Grand potential of free fermions on a three-dimensional net with coordination 3, 4, 5 and 6 at T = 1/4

The infinite net has sites A to E in each cell (r₁,r₂,r₃). The bonds are A–B, A–C, A–C(0,0,−1), B–D, B–D(0,0,−1), B–E, B–E(0,0,−1), C–D, C–E(0,−1,0), D–E(−1,0,0), E–E(1,0,0) and their translates, where a bare letter means cell 0. Spinless fermions hop with the one-particle matrix h, whose elements are −1 on every bond, at zero chemical potential. With Boltzmann's constant 1, bound W = −T ln 2 − Ω, where Ω is the grand potential per site.

Bounds are rounded outwards (lower ones down, upper ones up), and the gaps between them come from the printed numbers.

Over h's eigenvalues ε, Ω = ⟨ε⟩/2 − T⟨ln 2cosh(ε/2T)⟩. So W is the mean of g(x) = (1/4) ln cosh(2√x) over the spectrum of x = h². As a sum of T ln(1 + x/ν²) over Matsubara frequencies ν, g has derivatives of alternating sign. The absolute entries of h map the site weights (2, 3, 2, 3, 4) to (7, 16, 11, 12, 19), at most 11/2 times as much, so x ≤ 121/4.

Summing the squares in a row of hᵏ gives the diagonal of h²ᵏ.
At A, h²: 3×1² = 3; h⁴: 3² + 2×2² + 6×1² = 23; h⁶: 9² + 2×7² + 2×4² + 2×3² + 2² + 16×1² = 249.
At B, h²: 5×1² = 5; h⁴: 5² + 6×2² + 6×1² = 55; h⁶: 2×12² + 2×11² + 9² + 4×4² + 15×2² + 12×1² = 747.
At C, h²: 4×1² = 4; h⁴: 4² + 2×2² + 8×1² = 32; h⁶: 2×9² + 2×7² + 5² + 3×3² + 6×2² + 18×1² = 354.
At D, h²: 4×1² = 4; h⁴: 4² + 3² + 2×2² + 9×1² = 42; h⁶: 3×11² + 9² + 8×3² + 2×2² + 22×1² = 546.
At E, h²: 6×1² = 6; h⁴: 6² + 3² + 2×2² + 17×1² = 70; h⁶: 2×13² + 2×12² + 11² + 9² + 5² + 9×3² + 10×2² + 20×1² = 994.

For k = 0, 1, …, the moments mₖ = ⟨xᵏ⟩ begin 1, 22/5, 222/5, 578, 42862/5, 689662/5, 11731938/5, 207692402/5. The means of (121/4 − x)xᵏ begin 517/20, 887/10, 7651/10, 89121/10, 1213827/10, 3652135/2.

A Gauss, Radau or Lobatto rule replaces the spectrum by a few weighted nodes with the same moments up to order K, fixing none, one or both ends of x's range as nodes. The others are the roots of a polynomial that is orthogonal under the weight which vanishes at those ends. The rule integrates a Hermite interpolant of g, whose remainder has one sign, so rules with a node at 0 give lower bounds and the others upper bounds.
K = 1: Lobatto gives (47/55) g(0) + (8/55) g(121/4), so W ≥ 0.374.
   Gauss gives g(22/5), so W ≤ 0.876.
K = 2: Radau gives (313/555) g(0) + (242/555) g(111/11), so W ≥ 0.617.
   Radau gives 0.9639 g(1774/517) + 0.03612 g(121/4) ≈ 0.726 + 0.093, so W ≤ 0.819.
K = 3: Lobatto gives 0.5146 g(0) + 0.4755 g(7651/887) + 0.009856 g(121/4) ≈ 0 + 0.616 + 0.025, so W ≥ 0.641.
   Gauss, from the roots of 313x² − 4783x + 7148, gives 0.7718 g(1.679) + 0.22822 g(13.602) ≈ 0.3674 + 0.3813, so W ≤ 0.749.
K = 4: Radau, from the roots of 1787x² − 37673x + 145408, gives 0.4057 g(0) + 0.4681 g(5.087) + 0.1262 g(15.99) ≈ 0 + 0.447 + 0.230, so W ≥ 0.677.
   Radau, from the roots of 2382029x² − 32502683x + 41025052, gives 0.72875 g(1.407) + 0.26820 g(12.24) + 0.0030507 g(121/4) ≈ 0.308 + 0.423 + 0.008, so W ≤ 0.739.
K = 5: Lobatto, from the roots of x² − 19.2468x + 65.5423, gives 0.3794 g(0) + 0.46289 g(4.4208) + 0.15675 g(14.826) + 0.0009816 g(121/4) ≈ 0 + 0.4064 + 0.2746 + 0.0025, so W ≥ 0.683.
   Gauss, from the roots of 294948x³ − 7878245x² + 49370255x − 37914988, gives 0.6153 g(0.8902) + 0.31045 g(8.191) + 0.074273 g(17.63) ≈ 0.1871 + 0.3905 + 0.1431, so W ≤ 0.721.

Gaps are relative to the last row's midpoint, W ≈ 0.704, and some odd K are skipped.
K | W ≥ | W ≤ | gap/W
6 | 0.695 | 0.718 | 3.3%
7 | 0.697 | 0.712 | 2.1%
8 | 0.7005 | 0.7100 | 1.3%
10 | 0.7026 | 0.7067 | 0.58%
12 | 0.7034 | 0.7053 | 0.27%
14 | 0.70380 | 0.70458 | 0.11%
These rules and 14 exact moments took 0.6 s. The high-temperature series begins 11/5 − 74/5 + 9248/45 − 5829232/1575 ≈ −3508, with growing terms. Over a range of T, K = 8 gives:
T | W ≥ | W ≤
1 | 0.417811 | 0.417818
1/2 | 0.58411 | 0.58493
1/4 | 0.7005 | 0.7100
1/8 | 0.764 | 0.790
1/16 | 0.796 | 0.833

Now reverse the hopping's sign on the C–D bonds.
At A, h²: 3×1² = 3; h⁴: 3² + 6×1² = 15; h⁶: 3×5² + 3×2² + 18×1² = 105.
At B, h²: 5×1² = 5; h⁴: 5² + 4×2² + 6×1² = 47; h⁶: 2×12² + 2×9² + 5² + 2×4² + 15×2² + 12×1² = 579.
At C, h²: 4×1² = 4; h⁴: 4² + 8×1² = 24; h⁶: 9² + 3×5² + 3² + 4×2² + 21×1² = 202.
At D, h²: 4×1² = 4; h⁴: 4² + 3² + 9×1² = 34; h⁶: 11² + 2×9² + 5² + 6×3² + 2×2² + 24×1² = 394.
At E, h²: 6×1² = 6; h⁴: 6² + 3² + 2×2² + 17×1² = 70; h⁶: 2×13² + 2×12² + 11² + 9² + 7×3² + 6×2² + 23×1² = 938.
The moments become 1, 22/5, 38, 2218/5, 30574/5, 461822/5, …, first differing at m₂. With the same K for both models, it takes K = 5 to prove that this lowers Ω, by W ≥ 0.731 against the old bound, W ≤ 0.721.